The terms of spin 0 of f⁴ with a reversed quadrupole force: a test of Hund's first rule by pair counting

Four electrons occupy the 14 states of one l = 3 shell, without spin–orbit coupling. They interact with the Slater–Condon parameters F₂ = −10, F₄ = 9 and F₆ = 1 (F₂ = F²/225, F₄ = F⁴/1089, F₆ = F⁶/7361.64, and F⁰ is dropped). Bound E, the lowest of the 20 terms of spin 0, and compare it with the term that Hund's rules pick.

After allowing for any numerical error, bounds are rounded outwards (lower ones down, upper ones up). Gaps and percentages come from the printed numbers.

H = Σ V_λ n_λ, where n_λ counts the pairs of orbital angular momentum λ, and the V_λ for λ = 0, 1, … are
¹S: 60 F₂ + 198 F₄ + 1716 F₆ = 2898
³P: 45 F₂ + 33 F₄ − 1287 F₆ = −1440
¹D: 19 F₂ − 99 F₄ + 715 F₆ = −366
³F: −10 F₂ − 33 F₄ − 286 F₆ = −483
¹G: −30 F₂ + 97 F₄ + 78 F₆ = 1251
³H: −25 F₂ − 51 F₄ − 13 F₆ = −222
¹I: 25 F₂ + 9 F₄ + F₆ = −168
Hund's term ⁵I occurs once and contains the determinant with m = 3, 2, 1, 0 up. That has n₁ = 3/7, n₃ = 5/3 and n₅ = 82/21, so E(⁵I) = −2289. Likewise m = 3, 2 up and m = 3, 2 down is a ¹N state with n₄ = 5/11, n₅ = 3 and n₆ = 28/11, so E ≤ −525.

Minimizing ⟨H⟩ over mean n_λ ≥ 0, under conditions that every state obeys, bounds E from below. Of the 6 pairs, spin 0 makes Y = n₁ + n₃ + n₅ = S(S + 1)/2 + 3·4·2/8 = 3 triplets. So E ≥ −5418, at n₁ = 3 and n₂ = 3. The squares of the charge and spin multipoles of rank k ≤ 6 can't be negative: G_k = 4 + 2 Σ R_k n_λ ≥ 0 and G′_k = 12 + 2 (Σ_(λ odd) − 3 Σ_(λ even)) R_k n_λ ≥ 0, with the 6j symbol R_k = 7(−1)^λ{3 3 λ; 3 3 k}. With v particles unpaired (the seniority), the quasi-spin Casimir gives n₀ = (4 − v)(12 − v)/28. The levels divide into 1 with v = 0, 3 with v = 2 and 16 with v = 4, so n₀ ≤ 12/7.

Each step imposes the violated condition that raises the bound most.
1. G₁ = 4 − (12 n₀ + 11 n₁ + 9 n₂ + 6 n₃ + 2 n₄ − 3 n₅ − 9 n₆)/6 is −6 there. Imposing G₁ ≥ 0 gives E ≥ −5022, at n₁ = 3, n₂ = 1 and n₆ = 2.
Now all 13 hold. The linear program's multipliers give a certificate, in which no term after the first is negative in this sector. Using Σ n_λ = 6,
H = −5022 + 3297 n₀ + 902 n₃ + 1540 n₄ + 1064 n₅ + 66 G₁ − 1052 (Y − 3) ≥ −5022.

The best S = 0 vector in 47 determinants, with n_λ ≈ 0.07, 2.67, 1.05, 0.04, 0.17, 0.29, 1.71, gives E ≤ −4188. Its excess of 834 over −5022 comes from the certificate's terms (multiplier times value in the unrounded state), led by 1064·0.288 for n₅ (37%), 1540·0.174 for n₄ (32%), 3297·0.0677 for n₀ (27%) and 902·0.0395 for n₃ (4%). The linear program (2 ms) leaves a gap of 44% of 1899, that vector's distance to ⁵I. For O cubic in the fermion operators, O†O + OO† ≥ 0 has no three-body part. These T1 and T2 conditions (90 ms) raise the bound to −4692 (gap 27%).
So −2403 ≤ E − E(⁵I) ≤ −1899, with the lower bound from the run with T1 and T2, whose own certificate isn't printed. The trial state proves that ⁵I isn't the ground term.

Lower and upper bounds on the lowest term of each spin, measured from ⁵I:
S | how many | linear program | + T1, T2 | at most
2 | 5 | −2175 | −1910 | −1565
1 | 22 | −2742 | −2270 | −1275
0 | 20 | −2733 | −2403 | −1899
These bounds leave S = 2, 1 or 0 open for the ground state.